Envelope bounds from Coulomb and oscillator tangents

(a) A particle in two dimensions has H = −∇² + V with V = 8 ln(r² + 1) + √(r² + 1) (ħ²/2m = 1). E(n, ℓ) is the level with n radial nodes and angular momentum ℓ. Enclose E(0, 1), E(1, 2) and E(2, 1).
(b) As in (a), with V = 8 ln(r² + 1) + 4√(r² + 1).
(c) As in (a), with V = 8 ln(r² + 1) + 8√(r² + 1).

Bounds are rounded outwards (lower ones down, upper ones up). Percentage gaps come from the rounded numbers as printed.

(a) Here V′ = 16r/(r² + 1) + r/√(r² + 1), and
  (r²V′)′ = 16r²(r² + 3)/(r² + 1)² + r²(2r² + 3)/(r² + 1)^(3/2) ≥ 0
  (V′/r)′ = −32r/(r² + 1)² − r/(r² + 1)^(3/2) ≤ 0
So V is convex in −1/r and concave in r². It lies above each tangent A − Z/r, with levels A − Z²/(2n + 2ℓ + 1)², and below each tangent B + ω²r², with levels B + ω(4n + 2ℓ + 2).

E(0, 1). The best Coulomb contact solves r³V′ = 9/2, near r = 0.810. At r = 4/5, Z = r²V′ = 1024/205 + 64√41/1025 and A = V + rV′ = 256/41 + 57√41/205 + 8 ln(41/25), so E ≥ 256/41 + 57√41/205 + 8 ln(41/25) − (1024/615 + 64√41/3075)² > 8.7. For the oscillator r³V′ = 8 near 0.973. At r = 1, ω² = V′/(2r) = 4 + √2/4 and B = V − rV′/2 = −4 + 3√2/4 + 8 ln 2, so E ≤ −4 + 3√2/4 + 8 ln 2 + 4√(4 + √2/4) < 11.0.

E(1, 2). The best Coulomb contact solves r³V′ = 49/2, near r = 1.43. At r = 3/2, Z = r²V′ = 216/13 + 27√13/52 and A = V + rV′ = 144/13 + 11√13/13 + 8 ln(13/4), so E ≥ 144/13 + 11√13/13 + 8 ln(13/4) − (216/91 + 27√13/364)² > 16.5. For the oscillator r³V′ = 50 near 1.88. At r = 2, ω² = V′/(2r) = 8/5 + √5/10 and B = V − rV′/2 = −32/5 + 3√5/5 + 8 ln 5, so E ≤ −32/5 + 3√5/5 + 8 ln 5 + 10√(8/5 + √5/10) < 21.4.

E(2, 1). The best Coulomb contact solves r³V′ = 49/2, near r = 1.43. At r = 3/2, Z = r²V′ = 216/13 + 27√13/52 and A = V + rV′ = 144/13 + 11√13/13 + 8 ln(13/4), so E ≥ 144/13 + 11√13/13 + 8 ln(13/4) − (216/91 + 27√13/364)² > 16.5. For the oscillator r³V′ = 72 near 2.18. At r = 2, ω² = V′/(2r) = 8/5 + √5/10 and B = V − rV′/2 = −32/5 + 3√5/5 + 8 ln 5, so E ≤ −32/5 + 3√5/5 + 8 ln 5 + 12√(8/5 + √5/10) < 24.1.

The bounds, and their gap as a share of the state's kinetic energy, are
level | lower | upper | numerical (uncertified) | kinetic energy (uncertified) | gap
E(0, 1) | 8.7 | 11.0 | 10.48 | 3.91 | 59%
E(1, 2) | 16.5 | 21.4 | 19.91 | 6.43 | 76%
E(2, 1) | 16.5 | 24.1 | 22.05 | 6.79 | 112%

(b) Here V′ = 16r/(r² + 1) + 4r/√(r² + 1), and
  (r²V′)′ = 16r²(r² + 3)/(r² + 1)² + 4r²(2r² + 3)/(r² + 1)^(3/2) ≥ 0
  (V′/r)′ = −32r/(r² + 1)² − 4r/(r² + 1)^(3/2) ≤ 0
So V is convex in −1/r and concave in r².

E(0, 1). The best Coulomb contact solves r³V′ = 9/2, near r = 0.763. At r = 3/4, Z = r²V′ = 567/100 and A = V + rV′ = 314/25 + 8 ln(25/16), so E ≥ 314/25 + 8 ln(25/16) − (189/100)² > 12.5. For the oscillator r³V′ = 8 near 0.909. At r = 5/6, ω² = V′/(2r) = 288/61 + 12√61/61 and B = V − rV′/2 = −200/61 + 8 ln(61/36) + 97√61/183, so E ≤ −200/61 + 8 ln(61/36) + 97√61/183 + 4√(288/61 + 12√61/61) < 15.1.

E(1, 2). The best Coulomb contact solves r³V′ = 49/2, near r = 1.31. At r = 4/3, Z = r²V′ = 4352/225 and A = V + rV′ = 1588/75 + 8 ln(25/9), so E ≥ 1588/75 + 8 ln(25/9) − (4352/1575)² > 21.7. For the oscillator r³V′ = 50 near 1.68. At r = 5/3, ω² = V′/(2r) = 36/17 + 3√34/17 and B = V − rV′/2 = −100/17 + 43√34/51 + 8 ln(34/9), so E ≤ −100/17 + 43√34/51 + 8 ln(34/9) + 10√(36/17 + 3√34/17) < 27.5.

E(2, 1). The best Coulomb contact solves r³V′ = 49/2, near r = 1.31. At r = 4/3, Z = r²V′ = 4352/225 and A = V + rV′ = 1588/75 + 8 ln(25/9), so E ≥ 1588/75 + 8 ln(25/9) − (4352/1575)² > 21.7. For the oscillator r³V′ = 72 near 1.92. At r = 2, ω² = V′/(2r) = 8/5 + 2√5/5 and B = V − rV′/2 = −32/5 + 12√5/5 + 8 ln 5, so E ≤ −32/5 + 12√5/5 + 8 ln 5 + 12√(8/5 + 2√5/5) < 30.8.

The bounds, and their gap as a share of the state's kinetic energy, are
level | lower | upper | numerical (uncertified) | kinetic energy (uncertified) | gap
E(0, 1) | 12.5 | 15.1 | 14.61 | 4.52 | 58%
E(1, 2) | 21.7 | 27.5 | 26.00 | 8.10 | 72%
E(2, 1) | 21.7 | 30.8 | 28.80 | 8.78 | 104%

(c) Here V′ = 16r/(r² + 1) + 8r/√(r² + 1), and
  (r²V′)′ = 16r²(r² + 3)/(r² + 1)² + 8r²(2r² + 3)/(r² + 1)^(3/2) ≥ 0
  (V′/r)′ = −32r/(r² + 1)² − 8r/(r² + 1)^(3/2) ≤ 0
So V is convex in −1/r and concave in r².

E(0, 1). The best Coulomb contact solves r³V′ = 9/2, near r = 0.716. At r = 3/4, Z = r²V′ = 351/50 and A = V + rV′ = 484/25 + 8 ln(25/16), so E ≥ 484/25 + 8 ln(25/16) − (117/50)² > 17.4. For the oscillator r³V′ = 8 near 0.849. At r = 4/5, ω² = V′/(2r) = 200/41 + 20√41/41 and B = V − rV′/2 = −128/41 + 264√41/205 + 8 ln(41/25), so E ≤ −128/41 + 264√41/205 + 8 ln(41/25) + 4√(200/41 + 20√41/41) < 20.4.

E(1, 2). The best Coulomb contact solves r³V′ = 49/2, near r = 1.20. At r = 5/4, Z = r²V′ = 500/41 + 125√41/82 and A = V + rV′ = 400/41 + 132√41/41 + 8 ln(41/16), so E ≥ 400/41 + 132√41/41 + 8 ln(41/16) − (500/287 + 125√41/574)² > 28.0. For the oscillator r³V′ = 50 near 1.53. At r = 3/2, ω² = V′/(2r) = 32/13 + 8√13/13 and B = V − rV′/2 = −72/13 + 34√13/13 + 8 ln(13/4), so E ≤ −72/13 + 34√13/13 + 8 ln(13/4) + 10√(32/13 + 8√13/13) < 35.0.

E(2, 1). The best Coulomb contact solves r³V′ = 49/2, near r = 1.20. At r = 5/4, Z = r²V′ = 500/41 + 125√41/82 and A = V + rV′ = 400/41 + 132√41/41 + 8 ln(41/16), so E ≥ 400/41 + 132√41/41 + 8 ln(41/16) − (500/287 + 125√41/574)² > 28.0. For the oscillator r³V′ = 72 near 1.73. At r = 5/3, ω² = V′/(2r) = 36/17 + 6√34/17 and B = V − rV′/2 = −100/17 + 8 ln(34/9) + 86√34/51, so E ≤ −100/17 + 8 ln(34/9) + 86√34/51 + 12√(36/17 + 6√34/17) < 39.2.

The bounds, and their gap as a share of the state's kinetic energy, are
level | lower | upper | numerical (uncertified) | kinetic energy (uncertified) | gap
E(0, 1) | 17.4 | 20.4 | 19.95 | 5.23 | 57%
E(1, 2) | 28.0 | 35.0 | 33.51 | 9.93 | 70%
E(2, 1) | 28.0 | 39.2 | 37.04 | 10.9 | 103%